A ground-state bootstrap for a spin-½ chain with XYY, YYX, XZ and ZX terms

Each site n ∈ ℤ has a spin ½, with Pauli matrices Xₙ, Yₙ, Zₙ, and

H = Σₙ [XₙYₙ₊₁Yₙ₊₂ + YₙYₙ₊₁Xₙ₊₂ + XₙZₙ₊₁ + ZₙXₙ₊₁].

Without a trial state, bound ⟨XₙZₙ₊₁⟩ and the energy per site, e, in every translation-invariant ground state.

Bounds are rounded outwards (lower ones down, upper ones up). Widths and percentages come from the printed bounds.

A ground state is stationary and no local operator A can lower its energy, so ⟨[H, A]⟩ = 0 and ⟨A†[H, A]⟩ ≥ 0. Here

[H, Xₙ] = 2i(Xₙ₋₁Yₙ + YₙXₙ₊₁ − Xₙ₋₂Yₙ₋₁Zₙ − Xₙ₋₁ZₙYₙ₊₁ − Yₙ₋₁ZₙXₙ₊₁ − ZₙYₙ₊₁Xₙ₊₂),
[H, Yₙ] = 2i(−Xₙ₋₁Xₙ + Zₙ₋₁Zₙ − XₙXₙ₊₁ + ZₙZₙ₊₁ + Yₙ₋₂Yₙ₋₁Zₙ + ZₙYₙ₊₁Yₙ₊₂),
[H, Zₙ] = 2i(−Zₙ₋₁Yₙ − YₙZₙ₊₁ + Xₙ₋₂Yₙ₋₁Xₙ − Yₙ₋₂Yₙ₋₁Yₙ + Xₙ₋₁XₙYₙ₊₁ + Yₙ₋₁XₙXₙ₊₁ + XₙYₙ₊₁Xₙ₊₂ − YₙYₙ₊₁Yₙ₊₂).

A semidefinite program over locally translation-invariant density matrices on four spins gives only ⟨XₙZₙ₊₁⟩ ≥ −0.708. Each line adds one equation, or the real part of one inequality, rescaled and with its strings translated to the origin. It was picked for its gain and brevity, from up to 12 violated ones tried at that step. Its value at the previous optimum and the program's new bound follow.
- A = 2Z₁X₂ + iZ₁Y₂: ⟨4X₁ − X₁Z₂ − 11Z₁X₂ − 8X₁Y₂Y₃ − 14Y₁Y₂X₃ + 4Z₁X₂Z₃ + 4X₁Y₂Y₃Z₄ + 4Y₁Y₂X₃Z₄⟩ ≥ 0 (was −2.12), and still ⟨XₙZₙ₊₁⟩ ≥ −0.708.
- A = X₁Y₂: ⟨X₁ + X₁Z₂ + Z₁X₃ + X₁X₂X₃ − X₁Y₂Y₃ − X₁Z₂Z₃ + X₁Y₂Z₃Y₄ − X₁Z₂Y₃Y₄⟩ = 0 (was −0.23), and still ⟨XₙZₙ₊₁⟩ ≥ −0.708.
- A = Z₁Y₂: ⟨Z₁ + X₁X₂ + X₁X₃ − Y₁Y₃ − Z₁X₂X₃ − Z₁Y₂Y₃ + Z₁Z₂Z₃ + X₁Y₂X₃Y₄ − Y₁Y₂Y₃Y₄ + Z₁Z₂Y₃Y₄⟩ = 0 (was −1.00), and now ⟨XₙZₙ₊₁⟩ ≥ −0.703.
- A = Y₁X₂: ⟨X₁ + Z₁X₂ + X₁Z₃ + X₁X₂X₃ − Y₁Y₂X₃ − Z₁Z₂X₃ − Y₁Y₂Z₃X₄ + Y₁Z₂Y₃X₄⟩ = 0 (was −0.28), and now ⟨XₙZₙ₊₁⟩ ≥ −0.699.

Starting afresh from ⟨XₙZₙ₊₁⟩ ≤ 0.708:
- A = Y₁ + 2Y₂ + 2iX₁X₂: ⟨22X₁Z₂ + 12Y₁Y₂ + 22Z₁X₂ + 12X₁X₃ + 13X₁Y₂Y₃ + 13Y₁Y₂X₃ − 12Y₁Z₂Y₃⟩ ≤ −12 (was 15.56), and still ⟨XₙZₙ₊₁⟩ ≤ 0.708.
- A = X₁Y₂ + iX₁Z₂: ⟨2Z₁ − 5X₁Z₂ + 2Y₁Y₂ − Z₁X₂ − 6X₁Y₂Y₃ + 2X₁Z₂X₃ − 2Y₁Y₂X₃ + 2X₁Y₂Y₃X₄⟩ ≥ 0 (was −3.83), and now ⟨XₙZₙ₊₁⟩ ≤ 0.544.
- A = X₁Y₂: ⟨X₁ + X₁Z₂ + Z₁X₃ + X₁X₂X₃ − X₁Y₂Y₃ − X₁Z₂Z₃ + X₁Y₂Z₃Y₄ − X₁Z₂Y₃Y₄⟩ = 0 (was 1.46), and now ⟨XₙZₙ₊₁⟩ ≤ 0.492.
- A = X₂ − 3iX₁Y₂: ⟨28X₁Z₂ + 10Z₁X₂ + 6X₁X₃ + 29X₁Y₂Y₃ + 6X₁Z₂X₃ + 11Y₁Y₂X₃ + 6Z₁X₂X₃⟩ ≤ −6 (was 2.35), and now ⟨XₙZₙ₊₁⟩ ≤ 0.444.

Starting afresh from e ≤ 2.105:
- A = X₂ − iX₁Y₂: ⟨4X₁Z₂ + 2Z₁X₂ + 2X₁X₃ + 5X₁Y₂Y₃ + 2X₁Z₂X₃ + 3Y₁Y₂X₃ + 2Z₁X₂X₃⟩ ≤ −2 (was 9.70), and now e ≤ 0.328.
- A = 3Y₁X₂ + Z₁Y₂: ⟨10X₁Z₂ − 6Y₁Y₂ + 30Z₁X₂ − 6X₁X₃ − 6Z₁Z₃ + 13X₁Y₂Y₃ − 6X₁Z₂X₃ + 29Y₁Y₂X₃ − 6Z₁X₂X₃ − 6Y₁Y₂Z₄⟩ ≤ 0 (was 25.14), and now e ≤ 0.141.
- A = Y₁ + Y₂ − iZ₁Z₂: ⟨4X₁Z₂ + 2Y₁Y₂ + 4Z₁X₂ + 2Z₁Z₃ + 2X₁Y₂Y₃ + 2Y₁Y₂X₃ + Y₁Y₂Z₄ + Z₁Y₃Y₄⟩ ≤ −2 (was 4.16), and now e ≤ −0.159.

The state may be averaged over complex conjugation and over the Pauli strings that commute with H, which settles many equations. With the remaining ones that fit the window (for single strings A within it), and the inequalities of all A on k adjacent spins, the bounds are as follows. Widths are those of e, relative to the estimate |e| ≈ 2.03124 from the trial state below.

spins | k | equations | ⟨XₙZₙ₊₁⟩ | e | width / |e| | time
3 | 1 | 1 | −0.708 to 0.669 | −2.687 to 0.001 | 132% | 0.04 s
4 | 2 | 5 | −0.689 to 0.292 | −2.099 to −0.527 | 77% | 0.08 s
5 | 3 | 22 | −0.603 to −0.091 | −2.0559 to −1.092 | 47% | 2 s
6 | 3 | 94 | −0.579 to −0.153 | −2.051 to −1.114 | 46% | 24 s

A matrix-product state of bond dimension 32 has ⟨XₙZₙ₊₁⟩ = −0.5688 and proves e ≤ −2.03124. On five spins:

conditions | ⟨XₙZₙ₊₁⟩
equations only | −0.648 to 0.648
equations, k = 1 | −0.648 to 0.545
equations, k = 2 | −0.643 to 0.221
equations, k = 3 | −0.603 to −0.091
e ≤ −2.03124 only | −0.608 to −0.504
equations, k = 3, e ≤ −2.03124 | −0.596 to −0.525

The interval from commutators, of width 0.512, is 4.9 times wider than the one from the trial energy, of width 0.104. On five spins positivity alone gives e ≥ −2.0579, and commutators raise that to −2.0559, closing about 8% of its gap to −2.03124. Without a trial state, the best bounds are −0.579 ≤ ⟨XₙZₙ₊₁⟩ ≤ −0.153 and −2.051 ≤ e ≤ −1.114. They come from the first table's row for six spins. The programs' certificates are not printed.